Frustrating spins 1 on a 7-site fragment of the body-centred cubic lattice

All 7 sites have spin s = 1. H = Σ J Sᵢ·Sⱼ over 8 bonds:
J = 1 on 4–7, 5–7
J = −1 on 1–2, 2–7, 3–6, 3–7
J = x on 1–3, 2–6
As x rises from 0, bound the first point x* at which the ground state's total spin changes.

Bounds are rounded outwards (lower ones down, upper ones up), and the intercepts and slopes of the states' lines are rounded up. Percentages come from the printed bounds.

Write H = A + xB. For x ≤ 0, Lieb–Mattis applies to the sublattices {1,2,3,6,7} and {4,5}, of spins 5×1 = 5 and 2×1 = 2, so S = 3. Let E be the lowest energy with S = 3, and F that of the other 7 sectors. Certified diagonalization (<0.1 s) gives, at x = 0:
S | multiplets | energy ≥ | slope ⟨B⟩ ≤
0 | 36 | −5.732 | −2.516
1 | 91 | −6.046 | −1.433
2 | 105 | −6.370 | 0.083
3 | 84 | −6.689 | 1.980
4 | 49 | −6.220 | 1.961
5 | 21 | −5.502 | 1.955
6 | 6 | −4.193 | 1.976
The one sector left out has energy ≥ −2.001.

Split B into solvable pieces:
  S₁·S₃ ≥ −1×(1 + 1) = −2; likewise S₂·S₆
So B ≥ −2×2 = −4. By Weyl, F ≥ −6.37 − 4x while E's state at x = 0 gives E ≤ −6.688 + 1.98x, so x* ≥ 0.318/5.98 ≥ 0.0531.

E and F are concave, so they lie above their chords and below their states' lines ⟨A⟩ + x⟨B⟩. The spin holds while one of E's lines is under F's chords, and has changed once one of F's lines is under E's chords. A coarse scan first finds the spin changed at x = 0.5, so start there.
x = 0.5: E ≥ −5.943 with line −5.944 + 0.006x, and F ≥ −7.045 (S = 0) with line −5.689 − 2.71x.
  −6.688 + 1.98x minus F's chord is −0.318 at 0 and 1.347 at 0.5, so x* ≥ 0.5×0.318/1.665 ≥ 0.095.
  S = 2's line from x = 0, −6.369 + 0.083x, minus E's chord is 0.32 at 0 and −0.3845 at 0.5, so x* ≤ 0.5×0.32/0.7045 ≤ 0.23.
x = 0.2: E ≥ −6.294 with line −6.687 + 1.97x, and F ≥ −6.356 (S = 2) with line −6.366 + 0.056x.
  −6.687 + 1.97x minus F's chord is −0.317 at 0 and 0.063 at 0.2, so x* ≥ 0.2×0.317/0.38 ≥ 0.1668.
  −6.366 + 0.056x minus E's chord is 0.323 at 0 and −0.0608 at 0.2, so x* ≤ 0.2×0.323/0.3838 ≤ 0.1684.
x = 0.168: E ≥ −6.3567 with line −6.6879 + 1.9719x, and F ≥ −6.3576 (S = 2) with line −6.3674 + 0.0589x.
  −6.6879 + 1.9719x minus F's chord is −0.3179 at 0 and 0.0009792 at 0.168, so x* ≥ 0.168×0.3179/0.3188792 ≥ 0.1674.
  −6.3674 + 0.0589x minus E's chord is 0.3216 at 0 and −0.0008048 at 0.168, so x* ≤ 0.168×0.3216/0.3224048 ≤ 0.1676.

So 0.1674 ≤ x* ≤ 0.1676. The width is 0.12% of the lower end, and Weyl's bound reached 32% of that end. To first order in x, S = 2 would cross at (−6.37 + 6.689)/(1.98 − 0.083) ≈ 0.168. Classical spins start to cant near 0.200. Further diagonalization finds a ground state with S = 2 at x = 0.168; S = 0 at x = 0.5; S = 1 at x = 1, 1.5, 2, 3, 5 and 10.